Three proposed lower bounds for three attracting masses, 3, 5 and 7

In the 3D continuum (ħ = 1), three particles with masses 3, 5 and 7 have
H = p₁²/6 + p₂²/10 + p₃²/14 − 1/r₁₂ − 3/r₁₃ − 3/r₂₃.
E is the bottom of the spectrum at zero total momentum.
Test these claims.
(a) E is concave in the inverse masses and couplings, so they may be replaced by their means, 71/315 and 7/3. Hall and Post's bound then gives E ≥ −(9/8)·(7/3)²/(71/315).
(b) Replace each −g/r by its tangent in r², −3g/(2d) + gr²/(2d³), with g/d³ = 5mᵢmⱼ. All six modes then have frequency √75, so E ≥ 3√75 − 1.5·(75^(1/3) + 945^(1/3) + 1575^(1/3)).
(c) With reduced masses 15/8, 2.1 and 35/12, no pair can lie below its own ground state, so E ≥ −15/16 − 9.45 − 105/8.

Final and intermediate bounds are rounded outwards (lower ones down, upper ones up) unless marked otherwise, with their coefficients rounded in the safe direction. The gap comes from the printed bounds.

1. A trial state. Any state's mean energy bounds E from above. Put r₁₂ = x + y, r₁₃ = x + z, r₂₃ = y + z, with volume r₁₂r₁₃r₂₃ dx dy dz. For the weight exp(−αx − βy − γz), let Π = αβγ. In units of 1/Π³, the overlap (the integral of 1) is 2(α + β + γ)(αβ + αγ + βγ) − 4Π, and the integral of 1/r₁₂ is 2α²β² + (α + β + γ)Π. By parts, ψ = e^(−F) has ⟨p²⟩ = ⟨∇²F⟩/2. Take ψ = exp(−r₁₂/2 − r₁₃ − 3r₂₃/2).
ψ² has (α, β, γ) = (3, 4, 5), Π = 60 and overlap 2·12·47 − 4·60 = 888. 1/r₁₂ gives 2·12² + 720 = 1008, 1/r₁₃ gives 2·15² + 720 = 1170 and 1/r₂₃ gives 2·20² + 720 = 1520.
Then p₁² gives (1/2)·1008 + 1170 = 1674, p₂² gives (1/2)·1008 + (3/2)·1520 = 2784 and p₃² gives 1170 + (3/2)·1520 = 3450. The kinetic energy is (1/6)·1674 + 0.1·2784 + (1/14)·3450 = 28134/35 and the net attraction is 1008 + 3·1170 + 3·1520 = 9078.
Multiplying the exponents by λ gives ⟨H⟩ ≤ 0.90522λ² − 10.222λ. At λ ≈ 5.646, E ≤ −10.222²/(4·0.90522) ≤ −28.85.

2. A bound that holds. Each of these momenta is conjugate to its pair's separation, and is squared using p₁ + p₂ + p₃ = 0:
k₁₂ = 2p₁/3 − p₂/3, k₁₂² = 2p₁²/3 + p₂²/3 − 2p₃²/9
k₁₃ = 0.8p₁ − p₃/5, k₁₃² = 0.8p₁² − 0.16p₂² + p₃²/5
k₂₃ = 2p₂/3 − p₃/3, k₂₃² = −2p₁²/9 + 2p₂²/3 + p₃²/3
The kinetic energy is at least 0.0788k₁₂² + 0.185k₁₃² + 0.155k₂₃², term by term:
p₁²: (2/3)·0.0788 + 0.8·0.185 − (2/9)·0.155 ≤ 1/6
p₂²: (1/3)·0.0788 − 0.16·0.185 + (2/3)·0.155 = 0.1
p₃²: −(2/9)·0.0788 + 0.2·0.185 + (1/3)·0.155 ≤ 1/14
As ak² − g/r ≥ −g²/(4a), E ≥ −(1/0.0788 + 9/0.185 + 9/0.155)/4 ≥ −29.86.

3. The claims.
(a) comes to −27.18 (rounded down), and is false: the trial state lies at least 1.67 below it. Concavity runs the other way: the symmetric system is the mean of the six relabellings of this one, so its energy is at least E.
(b) comes to −12.52 (rounded down), and is false: the trial state lies at least 16.33 below it. −1/r is concave in r², so its tangents lie above it, and the number is an upper bound.
(c) comes to −23.52 (rounded down), and is false: the trial state lies at least 5.33 below it. At zero total momentum the pairs' kinetic energies add up to the total only with the weights (mᵢ + mⱼ)/15, which are 8/15, 2/3 and 4/5.

Result: −29.86 ≤ E ≤ −28.85. The gap is 3.5% of the trial state's total binding, 28.85.